Density-matrix bounds for CaH₃⁻ as the Ca–H1 bond stretches, (6e, 7o)

The model geometry is planar D3h, with these bond lengths in Å: each Ca–H 2.13. From there Ca–H1 is set to r = 1.8, 2.13, 2.6, 3.1, 3.6, 4.3 and 5.3 Å, the pieces moving rigidly. At each point H is the Coulomb Hamiltonian of 6 electrons in the 7 natural orbitals of a ¹A₁ CASSCF/cc-pVDZ solution, with 9 inner orbitals (5 a₁, 2 b₁, 2 b₂) kept full. This finite model is defined by its integrals in double precision, and its lower bounds say nothing about the continuum.

Orbitals at 2.13 Å (C2v labels; main atomic weights; outer means beyond the valence shells):
1 (a₁): σ(Ca–H); H2/H3 1s 40%, Ca 4s 37%
2 (a₁): σ(Ca–H1); H1 1s 56%, H2/H3 1s 30%
3 (b₂): σ(Ca–H2, Ca–H3); H2/H3 1s 87%, Ca 4p 9%
4 (a₁): σ*(Ca–H); Ca 4s 53%, H2/H3 1s 24%, non-valence 11%
5 (a₁): σ*(Ca–H1); Ca 4p 54%, H1 1s 8%, non-valence 33%
6 (b₂): σ*(Ca–H2, Ca–H3); Ca 4p 54%, H2/H3 1s 13%, non-valence 33%
7 (b₁): outer H2/H3 p

E(r) is H's lowest singlet eigenvalue, in millihartree (mEh) from −678.454 hartree. The correlation energy will mean its depth below the restricted Hartree–Fock solution of H that is reached from Φ, the closed-shell determinant of these orbitals with most weight in that state. How do the lower bounds hold up along this path, and do MP2 or coupled cluster fall below them?

Energy bounds are rounded outwards (lower ones down, upper ones up), and MP2, CCSD and CCSD(T) energies towards E. The bounds' gaps, and the percentages that follow, come from the printed numbers, and are rounded up where marked ≤.

⟨H⟩ is linear in the one- and two-electron density matrices (the moments), so its minimum under conditions that every state obeys is a lower bound, here certified in interval arithmetic. The minimizing moments are called the optimum. With annihilators a, occupations n = a†a and their total N, ⟨B†B⟩ ≥ 0 for any linear combination B of monomials aa (D), a†a† (Q) or a†a (G). For aaa (T1) or a†aa (T2), the three-electron terms cancel in ⟨B†B + BB†⟩ ≥ 0. The moments are spin-invariant, and obey the sum rules ⟨X(N − 6)⟩ = ⟨XS_z⟩ = 0 for X = 1 or a†a.

Full CI gives the trial state Ψ (¹A₁), which is numerically exact, so the gaps below are the lower bounds' own slack.
r | natural occupations | weight of Φ | correlation energy | E ≤
1.8 Å | 1.98 1.97 1.97 0.04 0.03 0.02 0.00 | 0.96 | 46.9 | −29.739
2.13 Å | 1.97 1.97 1.97 0.04 0.03 0.03 0.00 | 0.95 | 47.5 | −47.605
2.6 Å | 1.97 1.97 1.95 0.05 0.03 0.03 0.00 | 0.95 | 50.2 | −41.727
3.1 Å | 1.97 1.97 1.93 0.07 0.03 0.03 0.00 | 0.94 | 54.4 | −25.659
3.6 Å | 1.97 1.97 1.90 0.10 0.03 0.03 0.00 | 0.92 | 58.9 | −9.423
4.3 Å | 1.97 1.97 1.84 0.16 0.03 0.03 0.00 | 0.89 | 66.0 | 9.725
5.3 Å | 1.97 1.97 1.70 0.30 0.03 0.03 0.00 | 0.82 | 80.6 | 29.304

Lower bounds, with each gap as a share of the correlation energy:
r | DQ | DQG | DQG+T1 | DQG+T1+T2
1.8 Å | −42.66 (28%) | −29.938 (0.42%) | −29.771 (0.068%) | −29.741 (≤ 0.0043%)
2.13 Å | −60.12 (26%) | −47.814 (0.44%) | −47.640 (0.074%) | −47.607 (≤ 0.0043%)
2.6 Å | −53.46 (23%) | −41.952 (0.45%) | −41.769 (0.084%) | −41.729 (≤ 0.0040%)
3.1 Å | −36.41 (20%) | −25.903 (0.45%) | −25.709 (0.092%) | −25.662 (0.0055%)
3.6 Å | −19.52 (17%) | −9.687 (0.45%) | −9.481 (0.098%) | −9.426 (0.0051%)
4.3 Å | −0.02 (15%) | 9.429 (0.45%) | 9.655 (0.11%) | 9.722 (0.0045%)
5.3 Å | 19.36 (12%) | 28.945 (0.45%) | 29.215 (0.11%) | 29.300 (0.0050%)
mean seconds | 0.1 | 0.2 | 0.4 | 1.7

Next is the DQG optimum, uncertified. An eigenvalue is the least value of a condition's mean square over B with coefficients of norm 1 (– if above −10⁻⁵).
r | DQG gap | largest difference from Ψ's occupations | T1 eigenvalue | T2 eigenvalue | gap closed by T1
1.8 Å | 0.199 | 0.0003 | −0.00050 | −0.00073 | 84%
2.13 Å | 0.209 | 0.0004 | −0.00051 | −0.00072 | 83%
2.6 Å | 0.225 | 0.0005 | −0.00087 | −0.0027 | 81%
3.1 Å | 0.244 | 0.0005 | −0.0012 | −0.0042 | 80%
3.6 Å | 0.264 | 0.0005 | −0.0018 | −0.0056 | 78%
4.3 Å | 0.296 | 0.0006 | −0.0024 | −0.0076 | 76%
5.3 Å | 0.359 | 0.0008 | −0.0031 | −0.0099 | 75%

At 2.13 Å, Ψ has the leading weights |2220000⟩ 0.954, |1121100⟩ 0.0070, |1211010⟩ 0.0063 (digits are occupations of that point's natural orbitals, in order). The DQG optimum violates T1, for example on orbitals 1 [σ(Ca–H)], 2 [σ(Ca–H1)], 3 [σ(Ca–H2, Ca–H3)], 4 [σ*(Ca–H)] and 6 [σ*(Ca–H2, Ca–H3)]. Take B₁ = a₄↑a₃↑a₁↑, B₂ = a₆↑a₂↑a₁↑ and B₃ = a₄↑a₃↑a₂↑ (braces are anticommutators).
rounded mean of | Ψ | DQG
{B₁†, B₁} = n₁↑n₃↑n₄↑ + (1−n₁↑)(1−n₃↑)(1−n₄↑) = 1 − n₁↑ − n₃↑ − n₄↑ + n₁↑n₃↑ + n₁↑n₄↑ + n₃↑n₄↑ | 0.00709 | 0.00695
{B₂†, B₂} = n₁↑n₂↑n₆↑ + (1−n₁↑)(1−n₂↑)(1−n₆↑) | 0.00692 | 0.00586
{B₃†, B₃} = n₂↑n₃↑n₄↑ + (1−n₂↑)(1−n₃↑)(1−n₄↑) | 0.00536 | 0.00513
{B₁†, B₂} = [n₁↑ + (1−n₁↑)]a†₃↑a†₄↑a₆↑a₂↑ = a†₃↑a†₄↑a₆↑a₂↑ | −0.00410 | −0.00403
{B₁†, B₃} = [n₃↑n₄↑ − (1−n₃↑)(1−n₄↑)]a†₁↑a₂↑ = −(1 − n₃↑ − n₄↑)a†₁↑a₂↑ | −0.00022 | −0.00021
{B₂†, B₃} = −[n₂↑ + (1−n₂↑)]a†₁↑a†₆↑a₄↑a₃↑ = −a†₁↑a†₆↑a₄↑a₃↑ | −0.00479 | −0.00452
For B = B₁ + 2B₂ + 2B₃, the last column gives ⟨B†B + BB†⟩ = 0.00695 + 4×0.00586 + 4×0.00513 − 4×0.00403 − 4×0.00021 − 8×0.00452 = −0.00221, against 0.00061 in Ψ. Alone, this 3×3 block gives E ≥ −47.812, closing 1.0% of the gap.

That optimum also violates T2, for example on orbitals 4 [σ*(Ca–H)], 5 [σ*(Ca–H1)] and 6 [σ*(Ca–H2, Ca–H3)]. Take B₁ = a†₄↓a₆↑a₅↑, B₂ = a†₄↓a₆↑a₄↑ and B₃ = a†₆↓a₅↑a₄↑.
rounded mean of | Ψ | DQG
{B₁†, B₁} = (1−n₄↓)n₅↑n₆↑ + n₄↓(1−n₅↑)(1−n₆↑) = n₄↓ − n₄↓n₅↑ − n₄↓n₆↑ + n₅↑n₆↑ | 0.00827 | 0.00816
{B₂†, B₂} = n₄↑(1−n₄↓)n₆↑ + (1−n₄↑)n₄↓(1−n₆↑) | 0.00560 | 0.00529
{B₃†, B₃} = n₄↑n₅↑(1−n₆↓) + (1−n₄↑)(1−n₅↑)n₆↓ | 0.00571 | 0.00502
{B₁†, B₂} = [(1−n₄↓)n₆↑ − n₄↓(1−n₆↑)]a†₅↑a₄↑ = −(n₄↓ − n₆↑)a†₅↑a₄↑ | 0.00017 | −0.00003
{B₁†, B₃} = [n₅↑ + (1−n₅↑)]a†₆↑a†₆↓a₄↓a₄↑ = a†₆↑a†₆↓a₄↓a₄↑ | 0.00549 | 0.00543
{B₂†, B₃} = [n₄↑ + (1−n₄↑)]a†₆↑a†₆↓a₅↑a₄↓ = a†₆↑a†₆↓a₅↑a₄↓ | −0.00325 | −0.00314
For B = 2B₁ − 2B₂ − 3B₃, the last column gives ⟨B†B + BB†⟩ = 4×0.00816 + 4×0.00529 + 9×0.00502 + 8×0.00003 − 12×0.00543 − 12×0.00314 = −0.00362, against 0.00063 in Ψ. Alone, this 3×3 block gains next to nothing.

At 5.3 Å, where the DQG gap is largest in mEh, Ψ has the leading weights |2220000⟩ 0.823, |2202000⟩ 0.146, |1120110⟩ 0.011. The DQG optimum violates T1, for example on orbitals 1, 2 [σ(Ca–H2, Ca–H3)], 3 [σ(Ca–H1)], 4 [σ*(Ca–H1)] and 6 [σ*(Ca–H2, Ca–H3)]. Take B₁ = a₄↑a₃↑a₁↑ and B₂ = a₆↑a₃↑a₂↑.
rounded mean of | Ψ | DQG
{B₁†, B₁} = n₁↑n₃↑n₄↑ + (1−n₁↑)(1−n₃↑)(1−n₄↑) = 1 − n₁↑ − n₃↑ − n₄↑ + n₁↑n₃↑ + n₁↑n₄↑ + n₃↑n₄↑ | 0.0007 | 0.0014
{B₂†, B₂} = n₂↑n₃↑n₆↑ + (1−n₂↑)(1−n₃↑)(1−n₆↑) | 0.0063 | 0.0006
{B₁†, B₂} = [n₃↑ + (1−n₃↑)]a†₁↑a†₄↑a₆↑a₂↑ = a†₁↑a†₄↑a₆↑a₂↑ | 0.0018 | 0.0030
In the last column the cross term's size exceeds the Cauchy–Schwarz limit √(0.0014×0.0006) = 0.0009. For B = B₁ − B₂, ⟨B†B + BB†⟩ = 0.0014 + 0.0006 − 2×0.0030 = −0.0040, against 0.0034 in Ψ. Alone, this 2×2 block gives E ≥ 28.951, closing 1.7% of the gap.

That optimum also violates T2, for example on orbitals 3 [σ(Ca–H1)] and 5, 6 [σ*(Ca–H2, Ca–H3)]. For B = a†₅↓a₆↑a₃↑, {B†, B} = n₃↑(1−n₅↓)n₆↑ + (1−n₃↑)n₅↓(1−n₆↑) = n₅↓ − n₃↑n₅↓ + n₃↑n₆↑ − n₅↓n₆↑ has the mean 0.0065 in Ψ, but −0.0020 in that optimum. Alone, this inequality gains next to nothing.

MP2, CCSD (iterated from the CISD amplitudes) and CCSD(T) are floating-point values for the same H, on the restricted Hartree–Fock solution that Φ relaxes to.
r | HOMO–LUMO gap (hartree) | MP2 | CCSD | CCSD(T)
1.8 Å | 0.71 | −12.9 | −29.698 | −29.729
2.13 Å | 0.70 | −30.3 | −47.557 | −47.592
2.6 Å | 0.62 | −22.8 | −41.665 | −41.708
3.1 Å | 0.53 | −4.4 | −25.582 | −25.634
3.6 Å | 0.45 | 14.4 | −9.330 | −9.393
4.3 Å | 0.37 | 37.2 | 9.849 | 9.761
5.3 Å | 0.26 | 63.4 | 29.54 | 29.345
All the values shown lie above the upper bounds, and so above E.

One point's lower bound and another's upper bound enclose E(5.3 Å) − E(2.13 Å), which the trial energies put at 76.909.
conditions | at least | at most | width over that
DQG | 28.945 − (−47.605) = 76.55 | 29.304 − (−47.814) = 77.118 | 0.74%
DQG+T1 | 29.215 − (−47.605) = 76.82 | 29.304 − (−47.640) = 76.944 | 0.16%
DQG+T1+T2 | 29.300 − (−47.605) = 76.905 | 29.304 − (−47.607) = 76.911 | 0.0078%
DQG proves that 2.13 Å is the lowest of these points in this orbital space, whereas DQ cannot rule out 2.6 Å.